Testing the pair occupations of five fermion modes

Let pᵢ = ⟨nᵢ⟩ and pᵢⱼ = ⟨nᵢnⱼ⟩, in percent. Does any state, with any mixture of particle numbers, have these values?
  (a) p₁ = 70, p₂ = 32, p₃ = 42, p₄ = 16, p₅ = 44, p₁₂ = 20, p₁₃ = 30, p₁₄ = 16, p₁₅ = 44, p₂₃ = 32, p₂₄ = 6, p₂₅ = 6, p₃₄ = 16, p₃₅ = 16, p₄₅ = 16
  (b) p₁ = 50, p₂ = 35, p₃ = 30, p₄ = 70, p₅ = 40, p₁₂ = 20, p₁₃ = 15, p₁₄ = 35, p₁₅ = 25, p₂₃ = 20, p₂₄ = 30, p₂₅ = 20, p₃₄ = 15, p₃₅ = 20, p₄₅ = 35
  (c) p₁ = 45, p₂ = 40, p₃ = 70, p₄ = 30, p₅ = 25, p₁₂ = 10, p₁₃ = 30, p₁₄ = 5, p₁₅ = 10, p₂₃ = 15, p₂₄ = 15, p₂₅ = 25, p₃₄ = 10, p₃₅ = 15, p₄₅ = 0
  (d) p₁ = 36, p₂ = 50, p₃ = 50, p₄ = 48, p₅ = 40, p₁₂ = 8, p₁₃ = 28, p₁₄ = 26, p₁₅ = 2, p₂₃ = 30, p₂₄ = 24, p₂₅ = 20, p₃₄ = 22, p₃₅ = 16, p₄₅ = 20

(a) A two-body density matrix must obey the N-representability conditions D, G and Q. Their diagonal parts say that a pair's four outcomes have nonnegative probabilities, pᵢⱼ, pᵢ − pᵢⱼ, pⱼ − pᵢⱼ and 100 − pᵢ − pⱼ + pᵢⱼ:
modes | both | first only | second only | neither
1 2 | 20 | 50 | 12 | 18
1 3 | 30 | 40 | 12 | 18
1 4 | 16 | 54 | 0 | 30
1 5 | 44 | 26 | 0 | 30
2 3 | 32 | 0 | 10 | 58
2 4 | 6 | 26 | 10 | 58
2 5 | 6 | 26 | 38 | 30
3 4 | 16 | 26 | 0 | 58
3 5 | 16 | 26 | 28 | 30
4 5 | 16 | 0 | 28 | 56
For three modes, the unknown ⟨nᵢnⱼnₖ⟩ cancels between opposite outcomes. All three agree with probability 100 − pᵢ − pⱼ − pₖ + pᵢⱼ + pᵢₖ + pⱼₖ (the T1 condition), and i alone differs with pᵢ − pᵢⱼ − pᵢₖ + pⱼₖ (T2):
modes | agree | each alone differs
1 2 3 | 38 | 52, 10, 0
1 2 4 | 24 | 40, 22, 14
1 2 5 | 24 | 12, 50, 14
1 3 4 | 34 | 40, 12, 14
1 3 5 | 34 | 12, 40, 14
1 4 5 | 46 | 26, 28, 0
2 3 4 | 64 | 10, 0, 26
2 3 5 | 36 | 10, 0, 54
2 4 5 | 36 | 36, 0, 28
3 4 5 | 46 | 26, 0, 28

All pass, and a mixture of occupations has these values: 18% 00000, 12% 01100, 12% 10000, 28% 10001, 10% 10111, 14% 11100, 6% 11111.

(b) For pairs:
modes | both | first only | second only | neither
1 2 | 20 | 30 | 15 | 35
1 3 | 15 | 35 | 15 | 35
1 4 | 35 | 15 | 35 | 15
1 5 | 25 | 25 | 15 | 35
2 3 | 20 | 15 | 10 | 55
2 4 | 30 | 5 | 40 | 25
2 5 | 20 | 15 | 20 | 45
3 4 | 15 | 15 | 55 | 15
3 5 | 20 | 10 | 20 | 50
4 5 | 35 | 35 | 5 | 25
For triples:
modes | agree | each alone differs
1 2 3 | 40 | 35, 10, 15
1 2 4 | 30 | 25, 20, 25
1 2 5 | 40 | 25, 20, 15
1 3 4 | 15 | 15, 35, 35
1 3 5 | 40 | 30, 20, 10
1 4 5 | 35 | 25, 25, 15
2 3 4 | 30 | 0, 25, 45
2 3 5 | 55 | 15, 10, 20
2 4 5 | 40 | 20, 25, 15
3 4 5 | 30 | 30, 40, 0

All pass, and a mixture of occupations has these values: 15% 00000, 20% 00010, 15% 01111, 20% 10011, 10% 10100, 15% 11010, 5% 11101.

(c) For pairs:
modes | both | first only | second only | neither
1 2 | 10 | 35 | 30 | 25
1 3 | 30 | 15 | 40 | 15
1 4 | 5 | 40 | 25 | 30
1 5 | 10 | 35 | 15 | 40
2 3 | 15 | 25 | 55 | 5
2 4 | 15 | 25 | 15 | 45
2 5 | 25 | 15 | 0 | 60
3 4 | 10 | 60 | 20 | 10
3 5 | 15 | 55 | 10 | 20
4 5 | 0 | 30 | 25 | 45
For triples:
modes | agree | each alone differs
1 2 3 | 0 | 20, 45, 35
1 2 4 | 15 | 45, 20, 20
1 2 5 | 35 | 50, 15, 0
1 3 4 | 0 | 20, 35, 45
1 3 5 | 15 | 20, 35, 30
1 4 5 | 15 | 30, 35, 20
2 3 4 | 0 | 20, 60, 20
2 3 5 | 20 | 15, 65, 0
2 4 5 | 45 | 0, 40, 15
3 4 5 | 0 | 45, 35, 20

All pass, and a mixture of occupations has these values: 15% 00100, 10% 00110, 15% 01010, 15% 01101, 5% 10010, 30% 10100, 10% 11001.

(d) For pairs:
modes | both | first only | second only | neither
1 2 | 8 | 28 | 42 | 22
1 3 | 28 | 8 | 22 | 42
1 4 | 26 | 10 | 22 | 42
1 5 | 2 | 34 | 38 | 26
2 3 | 30 | 20 | 20 | 30
2 4 | 24 | 26 | 24 | 26
2 5 | 20 | 30 | 20 | 30
3 4 | 22 | 28 | 26 | 24
3 5 | 16 | 34 | 24 | 26
4 5 | 20 | 28 | 20 | 32
For triples:
modes | agree | each alone differs
1 2 3 | 30 | 30, 40, 0
1 2 4 | 24 | 26, 44, 6
1 2 5 | 4 | 46, 24, 26
1 3 4 | 42 | 4, 26, 28
1 3 5 | 20 | 22, 8, 50
1 4 5 | 24 | 28, 4, 44
2 3 4 | 28 | 18, 22, 32
2 3 5 | 26 | 16, 24, 34
2 4 5 | 26 | 26, 24, 24
3 4 5 | 20 | 32, 22, 26

All pass. But X = 2n₁ + n₂ − n₃ − n₄ + n₅ is a whole number, so X(X − 1)/2 ≥ 0. As n² = n, its mean in percent would be
  p₁ + p₃ + p₄ + 2p₁₂ − 2p₁₃ − 2p₁₄ + 2p₁₅ − p₂₃ − p₂₄ + p₂₅ + p₃₄ − p₃₅ − p₄₅ = 36 + 50 + 48 + 16 − 56 − 52 + 4 − 30 − 24 + 20 + 22 − 16 − 20 = −2,
so no state has these values.